Nine spin-polarized fermions on Haldane's sphere at 2l = 17 with Gaussian repulsion

N = 9 spin-polarized fermions share the 18 orbitals of one Landau level on a sphere, a finite shell with l = 17/2. That is one flux quantum above the value 2l = (7/3) N − 5 of Jain's ν = 3/7 state. With n_m the number of pairs of angular momentum 2l − m (m odd), and Haldane's pseudopotentials V_m as coefficients,
H = 0.711 n₁ + 0.52 n₃ + 0.394 n₅ + 0.308 n₇ + 0.251 n₉ + 0.213 n₁₁ + 0.188 n₁₃ + 0.174 n₁₅ + 0.168 n₁₇.
These are the rounded values for exp(−r²/18) in the n = 0 Landau level, with r the chord in magnetic lengths ℓ and radius √(17/2). There is no neutralizing background. Bound the ground-state energy E.

Bounds are rounded outwards (lower ones down, upper ones up), and the certificate's constant down. Gaps come from the printed numbers.

The 9 numbers n_m ≥ 0 sum to 36. Spread evenly over the pair states they give 15.206, the mean energy of all 48,620 states. The occupations 110000001111111000 of the L_z orbitals give E ≤ 14.461. An unrestricted determinant (0.3 s) gives E ≤ 14.411. The best vector in 1,667 occupation states (0.1 s) gives E ≤ 14.186. Gaps to the best upper bound are given as shares of the 1.020 gained below that mean.

Minimizing ⟨H⟩ over mean n_m, under conditions that every state obeys, bounds E from below. The rank-k density multipole has the square G_k = 9 + 2 Σ R_k(m) n_m ≥ 0, where the 6j symbol in R_k(m) = 18(−1)^m{17/2 17/2 17−m; 17/2 17/2 k} makes it a polynomial in x = (17 − m)(18 − m)/161.5 − 1: R₁ = x, R₂ = (969 x² + 6 x − 323)/640.
With G₁ alone, the minimum 13.195 has n₅ ≈ 24.51 and n₇ ≈ 11.49, where R₁ ≈ −0.034, −0.319 and G₁ = 0. Dually, with rounded multipliers, every V_m ≥ 0.4042 + 0.3019 R₁, and Σ R_k n_m ≥ −4.5, so E ≥ 36·0.4042 − 4.5·0.3019 ≥ 13.192.
With G₁ and G₂ alone, the minimum 14.036 has n₃ ≈ 12.95, n₅ ≈ 15.18 and n₁₇ ≈ 7.87, where R₂ ≈ −0.365, −0.503, 1.000 and G₁ = G₂ = 0. Dually, again with rounded multipliers, every V_m ≥ 0.4423 + 0.3469 R₁ + 0.0726 R₂, so E ≥ 36·0.4423 − 4.5·0.4195 ≥ 14.035.
With G₁, …, G₃ alone, the minimum 14.103 has n₁ ≈ 0.423, n₃ ≈ 19.18, n₉ ≈ 11.85 and n₁₃ ≈ 4.54, where R₃ ≈ −0.211, −0.402, 0.416, −0.358 and G₁ = G₂ = G₃ = 0.
With G₁, …, G₈ alone, the minimum 14.105 has n₁ ≈ 0.242, n₃ ≈ 19.66, n₇ ≈ 0.0295, n₉ ≈ 8.39, n₁₁ ≈ 6.40, n₁₃ ≈ 0.849 and n₁₇ ≈ 0.438, where R₈ ≈ −0.116, −0.322, −0.197, −0.031, 0.310, −0.361, 1.000 and G₁ = G₂ = G₃ = G₄ = G₇ = G₈ = 0.
Each row gives the bound, and the multipole that its minimum violates most, both from unrounded n_m.
conditions | E ≥ | gap | worst multipole | time
G_k, k ≤ 1 | 13.195 | 97% | G₂ = −24 | <1 ms
G_k, k ≤ 2 | 14.036 | 15% | G₁₁ = −20 | <1 ms
G_k, k ≤ 3 | 14.103 | 8.1% | G₈ = −7.4 | <1 ms
G_k, k ≤ 4 | 14.103 | 8.1% | G₈ = −7.4 | <1 ms
G_k, k ≤ 5 | 14.103 | 8.1% | G₈ = −7.4 | <1 ms
G_k, k ≤ 6 | 14.103 | 8.1% | G₈ = −7.4 | <1 ms
G_k, k ≤ 8 | 14.105 | 7.9% | G₉ = −4.6 | <1 ms
G_k, k ≤ 10 | 14.107 | 7.7% | G₁₁ = −2.5 | 1 ms
G_k, k ≤ 12 | 14.108 | 7.6% | all ≥ 0 | 2 ms
Onsager's choice, subtracting the potential's own multipole expansion, gives 14.091 (gap 9.3%).

A rounded certificate for the full linear program subtracts
0.1794 G₁ + 0.0437 G₂ + 0.0051 G₃ + 0.0001 G₇ + 0.0007 G₈ + 0.0007 G₉ + 0.0004 G₁₀ + 0.0003 G₁₁
from H, leaving the constant −2.07360 and pair energies ≥ 0.44945. So E ≥ 36·0.44945 − 2.07360 ≥ 14.106. The best trial state's excess of 0.080 over that sits, by unrounded values, in G₂ (41%), G₃ (35%), G₁ (11%), G₈ (4%) and G₉ (3%), with the other 6% in smaller terms. The unrounded certificate, which isn't printed, proves the stronger 14.108.

For cubic O, O†O + OO† has no three-body part, so it constrains the n_m too. Its positivity for O = a†a†a† (T1: 21 blocks up to 3×3, 20 ms) gives 14.139 (gap 4.6%). Adding O = a†a†a (T2: 25 blocks up to 9×9, 50 ms) gives 14.159 (gap 2.6%). In all, 14.159 ≤ E ≤ 14.186, with the lower bound from the run with T2, whose own certificate isn't printed.

The mean n_m at each optimum, and the structure factor from all the unrounded n_m (uncertified):
m | x | spread evenly | linear program | + T1, T2 | best trial
1 | 0.68 | 7.76 | 1.21 | 3.50 | 4.05
3 | 0.30 | 6.82 | 16.45 | 10.34 | 9.01
5 | −0.03 | 5.88 | 1.89 | 5.70 | 6.44
7 | −0.32 | 4.94 | 2.46 | 4.87 | 5.35
9 | −0.55 | 4.00 | 9.07 | 4.72 | 4.46
11 | −0.74 | 3.06 | 1.29 | 3.56 | 3.21
13 | −0.88 | 2.12 | 1.26 | 2.14 | 2.09
15 | −0.96 | 1.18 | 1.13 | 0.98 | 1.16
17 | −1.00 | 0.24 | 1.25 | 0.18 | 0.23
G_k/9 for k = 1, …, 12, linear program: 0, 0, 0, 0.81, 1.75, 2.58, 0, 0, 0, 0, 0, 1.38.
+ T1, T2: 0.00, 0.05, 0.53, 0.81, 1.33, 1.09, 0.65, 0.40, 0.31, 0.34, 0.43, 0.53.
Best trial: 0.01, 0.08, 0.60, 0.91, 1.07, 0.95, 0.66, 0.50, 0.42, 0.41, 0.44, 0.48.

Adding ⟨H⟩ ≤ 14.186 and extremizing each quantity proves that every ground state has 2.86 ≤ ⟨n₁⟩ ≤ 5.10, 5.94 ≤ ⟨n₃⟩ ≤ 12.24, 4.33 ≤ ⟨G₅⟩ ≤ 17.81 and G₁ ≤ 0.164. As L(L + 1) = 80.75 G₁, its angular momentum is L ≤ 5/2, out of a possible 81/2.